Building a superpotential for an algebraic well, one function at a time

In the continuum in three dimensions, H = −∇² + V(r) (ħ = 1, mass ½), with V(r) = −4/(1 + r⁴). Bound the lowest level E with ℓ = 0 by factorizing H. Errors are relative to the binding energy.

Bounds are rounded outwards (lower ones down, upper ones up). Errors come from the printed numbers, unless stated otherwise.

For ℓ = 0 and any φ(r), let A = d/dr − 1/r + φ. On reduced radial functions H = A†A + L, where L = V + φ′ + 2φ/r − φ², so E ≥ inf L (Barta), as A†A ≥ 0. If the solution of Au = 0 has a finite norm and energy, it gives the upper bound ⟨L⟩. Maximizing inf L is a convex problem. Of 27 candidate terms, each step adds the one that does best and can be rounded and proved in interval arithmetic, with near ties going to the shorter formula. A few of the others, picked by rank, are compared with it, using unrounded and uncertified optima. The tables give each step's bounds, L at a few radii, and the time to round and prove the lower bound. Errors are measured from the middle of the node count's interval.

1. Alone, r e^(−0.25r²) leaves an error of 42%. Using r/(4 + r²) instead would make it 1.4 times as large, and using r e^(−0.5r) instead would make it 1.4 times as large. With φ = 1.31r e^(−0.25r²), L = −4/(1 + r⁴) + 3.93e^(−0.25r²) − 0.655r²e^(−0.25r²) − 1.7161r²e^(−0.5r²) ≥ −0.695, tightest at r ≈ 0.67 and 2.1.
2. Adding r/√(1 + r²) removes 19% of the error. That gain would be 62% as large with r/(4 + r²), under 1% with e^(−r) and under 1% with 1/(1 + r). With φ = 0.8r e^(−0.25r²) + 0.62r/√(1 + r²), L = 1.86/√(1 + r²) − 0.3844r²/(1 + r²) − 0.62r²/(1 + r²)^(3/2) − 4/(1 + r⁴) + 2.4e^(−0.25r²) − 0.4r²e^(−0.25r²) − 0.992r²e^(−0.25r²)/√(1 + r²) − 0.64r²e^(−0.5r²) ≥ −0.655, tightest at r ≈ 0.71 and 2.2. Here u = r exp(1.6e^(−0.25r²) − 0.62√(1 + r²)).
3. Adding r e^(−4r²) removes 22% of the error. That gain would be 33% as large with r/√(4 + r²), under 1% with 1/√r and under 1% with a constant. With φ = 0.7r e^(−0.25r²) + 0.7r/√(1 + r²) − 0.24r e^(−4r²), φ′ = 0.35(2 − r²)e^(−0.25r²) + 0.7/(1 + r²)^(3/2) + 0.24(8r² − 1)e^(−4r²) and L ≥ −0.618, tightest at r ≈ 0.67 and 2.2.
4. Adding r e^(−r) removes 47% of the error. That gain would be 97% as large with r/(0.25 + r²). With φ = 0.3r e^(−0.25r²) + 0.7r/√(1 + r²) − 0.74r e^(−4r²) + r e^(−r), φ′ = 0.15(2 − r²)e^(−0.25r²) + 0.7/(1 + r²)^(3/2) + 0.74(8r² − 1)e^(−4r²) + (1 − r)e^(−r) and L ≥ −0.557, tightest at r ≈ 0.92 and 2.2.
5. Adding r/√(0.25 + r²) removes 55% of the error. That gain would be 15% as large with r/(1 + r²). With φ = −0.9r e^(−0.25r²) + 4.6r/√(1 + r²) + 0.45r e^(−4r²) + 5.63r e^(−r) − 3.966r/√(0.25 + r²), φ′ = 0.45(r² − 2)e^(−0.25r²) + 4.6/(1 + r²)^(3/2) + 0.45(1 − 8r²)e^(−4r²) + 5.63(1 − r)e^(−r) − 7.932/(1 + 4r²)^(3/2) and L ≥ −0.52, tightest at r ≈ 0.23, 0.83, 1.7 and 3.3.

A validated node count gives −0.489370 < E < −0.489369.
step | lower | error | upper | error | L(0.2) | L(0.67) | L(1.2) | L(2.2) | L(5) | time
1 | −0.695 | 42% | u ∉ L² | – | −0.196 | −0.695 | −0.420 | −0.676 | −0.031 | 20 ms
2 | −0.655 | 34% | −0.4826 | 1.4% | 0.089 | −0.638 | −0.386 | −0.655 | −0.152 | 50 ms
3 | −0.618 | 26% | −0.4859 | 0.71% | −0.499 | −0.616 | −0.362 | −0.616 | −0.220 | 80 ms
4 | −0.557 | 14% | −0.4873 | 0.42% | −0.528 | −0.444 | −0.499 | −0.556 | −0.268 | 0.1 s
5 | −0.52 | 6.3% | −0.48886 | 0.10% | −0.497 | −0.476 | −0.485 | −0.505 | −0.369 | 0.2 s

Refitting without one term multiplies the final unrounded error by 1.8 (r e^(−0.25r²)), 2.6 (r/√(1 + r²)), 1.2 (r e^(−4r²)), 2.6 (r e^(−r)) and 2.2 (r/√(0.25 + r²)). At step 2 the dual optimum (uncertified), the lowest-energy distribution that these terms can't rule out, puts probabilities 0.484 and 0.516 at r ≈ 0.706 and 2.21. Its ⟨r⟩ ≈ 1.48 and ⟨V⟩ ≈ −1.63 compare with the true 1.42 and −1.54.